Cutting an acyclic C₁₀H₁₂ non-Kekulé diradical into fragments: lower bounds in the Hubbard model

The molecule is C₁₀H₁₂, with the SMILES [CH2]C=CC(=CC=C)C([CH2])=C. Its 10 carbons, numbered in that order, have one π orbital each, and the nine bonds are 1–2–…–7, 8–9, 4–8 and 8–10. The Hamiltonian is H = −t Σ hᵢⱼ + U Σ nᵢ↑nᵢ↓, where hᵢⱼ = Σσ (c†ᵢσ cⱼσ + h.c.) hops along a bond. Here t = 1 and U = 4, so energies are in units of t.

We bound E₀, the lowest energy of this finite lattice model with 10 π electrons, using interacting pieces of at most six atoms.

Bounds are rounded outwards (lower ones down, upper ones up). Gaps and percentages come from the printed numbers.

From above, the best determinant found, which breaks spin symmetry with |n↑ − n↓| up to 0.89, gives −4.192 and a Lanczos vector of spin 0 over 63,504 determinants gives E₀ ≤ −5.133, with a hopping energy of −8.64. For a lower bound, put xᵢ = nᵢ − 1 and qᵢ = xᵢ²/2. Since Σxᵢ = 0, the on-site terms equal 4Σqᵢ. If H is cut into pieces, E₀ is at least the sum of their lowest eigenvalues, each taken over all electron numbers N and spins S (Anderson's bound).

Start with the stars (an atom and its neighbours). A piece that lies inside a larger one is dropped. Each term is shared equally among those of the six pieces that contain it. Like pieces share a row.

piece | how many | N, S | energy ≥
−h₁₂ − (1/2)h₂₃ + 4q₁ + 2q₂ + (4/3)q₃ | 2 | 3, 1/2 | −1.14785
−(1/2)(h₂₃ + h₃₄) + 2q₂ + (4/3)q₃ + q₄ | 2 | 3, 1/2 | −0.77611
−(1/2)(h₃₄ + h₄₅ + h₄₈) + (4/3)(q₃ + q₅) + q₄ + 2q₈ | 1 | 4, 1 | −1.04253
−(1/2)h₄₈ − (h₈₉ + h₈,₁₀) + q₄ + 2q₈ + 4(q₉ + q₁₀) | 1 | 4, 1 | −1.62949

So E₀ ≥ −2×1.14785 − 2×0.77611 − 1.04253 − 1.62949 = −6.51994. The pieces' ground states disagree: ⟨h₃₄⟩ is 1.10 in {3, 4, 5, 8} but 1.40 in {2, 3, 4} (the symmetry-averaged trial state has 0.94), and ⟨q₄⟩ is 0.040 in {4, 8, 9, 10} but 0.168 in {3, 4, 5, 8} (the trial state has 0.121). Moving a little of a term to the piece where it contributes the higher energy raises the sum.

The next table tunes the shares, then adds a free-electron piece that spans the whole graph (its minimum is −Σ|one-electron levels|), and then lets overlapping pieces trade terms Sᵢ·Sⱼ, xᵢxⱼ and longer hops that cancel in the sum.

pieces | how many | atoms in each | equal | tuned | free piece | trades | gap/hopping energy | seconds
bonds | 9 | 2 | −10.722 | −10.592 | −8.715 | −8.715 | 41% | 0.5
stars | 6 | 3–4 | −6.520 | −5.704 | −5.704 | −5.604 | 5.5% | 1.1
connected triples | 10 | 3 | −7.111 | −6.461 | −6.443 | −6.354 | 14% | 1.6
connected sets of four | 12 | 4 | −7.449 | −5.500 | −5.500 | −5.409 | 3.2% | 2.4
bonds with all their neighbours | 5 | 4–6 | −6.620 | −5.430 | −5.430 | −5.354 | 2.6% | 4.7

For the bonds with all their neighbours, the three steps remove 80%, 0% and 5% of the equal shares' gap.

Here is a whole certificate on the bonds with all their neighbours, with the shares from the column “trades” rounded. One piece is left with no terms. Copies are images under the symmetries of H. A piece's slack is its mean in the symmetry-averaged trial state less its bound.

piece | copies | N, S | energy ≥ | slack
−h₁₂ − 0.95h₂₃ − 0.55h₃₄ + 4(q₁ + q₂) + 3.45q₃ + 0.1q₄ − 0.05x₂x₃ − 0.25x₂x₄ − 0.65x₃x₄ + 0.05S₂·S₄ − 0.45S₃·S₄ | 2 | 4, 0 | −1.373 | 0.047
−0.05h₂₃ − 0.1(h₃₄ + h₄₅ + h₄₈) + 0.35q₃ + 0.75q₄ + 0.05(x₂x₃ + x₄x₅) + 0.25x₂x₄ + 0.3x₃x₄ − 0.05x₅x₈ − 0.05(S₂·S₄ + S₄·S₈) + 0.1S₃·S₄ − 0.2S₃·S₅ − 0.15S₃·S₈ + 0.05(S₄·S₅ + S₅·S₈) | 2 | 4, 0 or 6, 0 | −0.331 | 0.047
−0.25(h₃₄ + h₄₅) − 0.8h₄₈ − (h₈₉ + h₈,₁₀) + 0.2(q₃ + q₅) + 2.3q₄ + 4(q₈ + q₉ + q₁₀) + 0.3(x₃x₄ + x₄x₅) + 0.05(x₃x₈ + x₅x₈) + 0.3(S₃·S₄ + S₄·S₅) + 0.4S₃·S₅ + 0.1(S₃·S₈ + S₄·S₈ + S₅·S₈) | 1 | 6, 0 | −1.965 | 0.052

So E₀ ≥ −2×1.373 − 2×0.331 − 1.965 = −5.373. The slacks of all copies add up to 0.240, which is this certificate's gap, and 39% of that lies in the piece on {1, 2, 3, 4} and its image. The best entry in the table of all the cuts gives −5.354 ≤ E₀ ≤ −5.133.